Quantum Max Cut on a graph with 7 vertices and 11 edges

On 7 qubits, hᵢⱼ = (1 − SWAPᵢⱼ)/2 projects on a singlet. Bound the top eigenvalue λ of Σ hᵢⱼ over the 11 edges 1–2, 1–3, 2–3, 3–4, 3–5, 3–6, 3–7, 4–5, 4–7, 5–6, 6–7.

Bounds are rounded outwards (lower ones down, upper ones up). Percentages come from the printed bounds, and the share of λ that the matching achieves is rounded down.

Any state's score bounds λ from below. A maximum cut, {1,3,5,7} | {2,4,6}, misses 1–3, 3–5, 3–7, and scores 8/2 as a product state. Singlets on the matching 1–3, 4–7, 5–6 leave 1/4 on the other edges, and score 3 + 8/4 = 5.

From above, a star of d edges has Σh ≤ (d+1)/2, so the positive parts of 2⟨h⟩ − 1 form a fractional matching. Its dual, yᵢ + yⱼ ≥ 1 with y = 1/2 on every vertex, gives λ ≤ (11 + 3.5)/2 = 7.25.

Squares of Hermitian operators are nonnegative, and expand by h² = h and {hᵢⱼ, hᵢₖ} = (hᵢⱼ + hᵢₖ − hⱼₖ)/2. Images are under the 16 symmetries generated by (5 7), (4 5)(6 7) and (1 2).
  (7 − 4(h₃₄ + h₄₅ + h₄₇))² = 49 − 24(h₃₄ + h₄₅ + h₄₇) − 8(h₃₅ + h₃₇ + h₅₇), weight 3, 4 images
  (3 − 2(h₁₂ + h₁₃ + h₂₃))² = 9 − 6(h₁₂ + h₁₃ + h₂₃), weight 28
  (3 − 2(h₃₄ + h₃₅ + h₄₅))² = 9 − 6(h₃₄ + h₃₅ + h₄₅), weight 4, 4 images
The weighted sum is ≥ 0, with constant 4×3×49 + 28×9 + 4×4×9 = 984. Dropping non-edges, each coefficient of −h should reach 168:
  1–2: 28×6 = 168
  1–3, 2–3: 28×6 = 168
  3–4, 3–5, 3–6, 3–7: 3×24 + 2×3×8 + 2×4×6 = 168
  4–5, 4–7, 5–6, 6–7: 2×3×24 + 4×6 = 168
So λ ≤ 984/168 < 5.8572.

Diagonalization certifies 5.49999 ≤ λ ≤ 5.50001. Measured from the lower end, the stars are 32% off and these squares 6.5%. At level k of a hierarchy, a semidefinite program finds the best sum of squares of degree-k polynomials in Paulis or swaps:
  Pauli level 1 (6 moments): λ ≤ 7.2501, 32% off
  swap level 1 (22 moments): λ ≤ 5.6256, 2.3% off
  Pauli level 2 (22 moments): λ ≤ 5.6237, 2.2% off
  swap level 2 (36 moments, 0.1 s): λ ≤ 5.50001, <0.001% off

Uncertified ⟨h⟩ at swap level 1 (in brackets, one of several top eigenstates, symmetrized), for one edge of each symmetry class: 0.63 (0.97) on 1–2, 0.44 (0.26) on 1–3, 0.34 (0.33) on 3–4, 0.70 (0.67) on 4–5. The relaxation puts 4.126 on the 10 pairs within {3…7}, where a total spin ≥ 1/2 allows (5 − 1)(5 + 3)/8 = 4. That constraint alone gives 5.50001, closing over 99% of the gap. Summed before rounding, the relaxation puts 4.126 on 3–4, 3–5, 3–6, 3–7, 4–5, 4–7, 5–6, 6–7, whose top eigenvalue is ≈ 4.000. That constraint alone gives 5.50001, closing over 99% of the gap.

Total spin 7/2 scores 0. For each lower total spin S, the top eigenvalue, and its bound from swap level 1 with ⟨hS²⟩ = S(S+1)⟨h⟩ imposed:
  S = 5/2, irrep [6,1], dimension 7 − 1 = 6: 3.5; bound 3.501
  S = 3/2, irrep [5,2], dimension 21 − 7 = 14: 5; bound 5.001
  S = 1/2, irrep [4,3], dimension 35 − 21 = 14: 5.5; bound 5.614
Only S = 1/2 has a bound reaching λ.

By the printed squares alone, the matching achieves 5/5.8572 ≥ 85.3% of λ.